An exciton moving across a magnetic field

An electron and a hole with mass ratio m_h/m_e = 1.5 have pseudomomentum K = 0.2 across a field B = 0.2, which puts their guiding centres K/B = 1 apart. In units with reduced mass and Coulomb coupling 1, their relative motion has H = ½(p + A)² + 0.0048(x − 1)² + 0.0048y² − 1/r, with A = (−0.02y, 0.02x, 0). Enclose E, the second level with even parity under z → −z, in the 3D continuum.

Bounds, including intermediate ones, are rounded outwards (lower ones down, upper ones up). Gaps and percentages come from the printed numbers.

Expanded, H = H₀ − 1/r with H₀ = ½p² + 0.005ρ² − 0.0096x + 0.02L_z + 0.0048, where ρ² = x² + y². Its normal modes have Ω⁴ − 0.0208Ω² + 9.216e-5 = 0, or Ω = 0.08 and 0.12, and motion along z is free. So its spectrum in the sector starts at E₀ = 0.1.

Giving 0.435p² to the attraction puts its level n = 2 at −0.125/0.87. Then H₀ − 0.435p² has Ω⁴ − 0.0034Ω² + 8.100e-7 = 0, or Ω = 0.0160555 and 0.0560555; and a classical minimum of −0.001856, so it's at least 0.0341. Together, E ≥ −0.1096.

To prove E ≥ ε, show that H − ε has at most one negative eigenvalue. For a share t of the kinetic energy, write H − ε = [t(p² + λ²)/2 − 1/r] + W. The bracket is diagonal in the Sturmians, which are Coulomb functions with the common exponent λ and ⟨1/r⟩ = 1. Its entries are tλn − 1, with n = radial nodes + ℓ + 1, so only the first few are negative. If W ≥ 0, then W ≥ WP(PWP)⁻¹PW for any projector P (Aronszajn), and with P on a few Sturmians that leaves a finite matrix.

Now P takes all Sturmians with n ≤ N. The upper bound is Rayleigh–Ritz's in the same shells, with its own λ, and both are checked in interval arithmetic.
N | functions | λ | t | lower | upper | gap/binding | seconds, given λ
2 | 4 | 0.7 | 0.59 | −0.0825 | −0.0633 | 0.11 | 0.01
3 | 10 | 0.6 | 0.71 | −0.0765 | −0.0685 | 0.046 | 0.02
5 | 35 | 0.6 | 0.7 | −0.07352 | −0.07278 | 0.0043 | 0.02
7 | 84 | 1 | 0.31 | −0.073109 | −0.073054 | 3.2e-4 | 0.04
10 | 220 | 1 | 0.31 | −0.07307467 | −0.07307363 | 6.0e-6 | 0.2
14 | 560 | 1 | 0.31 | −0.0730739624 | −0.0730739555 | 4.0e-8 | 1
The binding energy obeys 0.1730739555 ≤ E₀ − E ≤ 0.1730739624, and relative gaps use its lower end. The earlier lower bound falls short of the best upper one by 21% (shared kinetic energy).

Keeping only the lowest angular momenta, at N = 7 and the same λ, with t searched afresh:
max ℓ | its weight in ψ at N = 14 (uncertified) | lower | upper
0 | 0.1557 | none found | −0.026
1 | 0.8176 | −0.092 | −0.0690
2 | 0.0178 | −0.0763 | −0.0711
3 | 0.0081 | −0.07331 | −0.07285
4 | 5.5e-4 | −0.07320 | −0.072977

The best Ritz function's moments (uncertified) are ⟨1/r⟩ ≈ 0.325, ⟨x²⟩ ≈ 7.09, ⟨y²⟩ ≈ 5.04, ⟨z²⟩ ≈ 5.81, ⟨x⟩ ≈ 1.42 and ⟨L_z⟩ ≈ −0.819.

Other levels, bounded the same way:
sector | level | lower | upper | level − E ≥ | ≤
odd in z | 1 | −0.08227 | −0.08225 | −0.00920 | −0.00917
even in z | 1 | −0.48576 | −0.48575 | −0.41269 | −0.41267

Varying K/B, which leaves E₀ the same:
K/B | binding at least | at most
0.1 | 0.17057 | 0.17058
0.6 | 0.17158 | 0.17159
1 | 0.17307 | 0.17308
1.3 | 0.17427 | 0.17428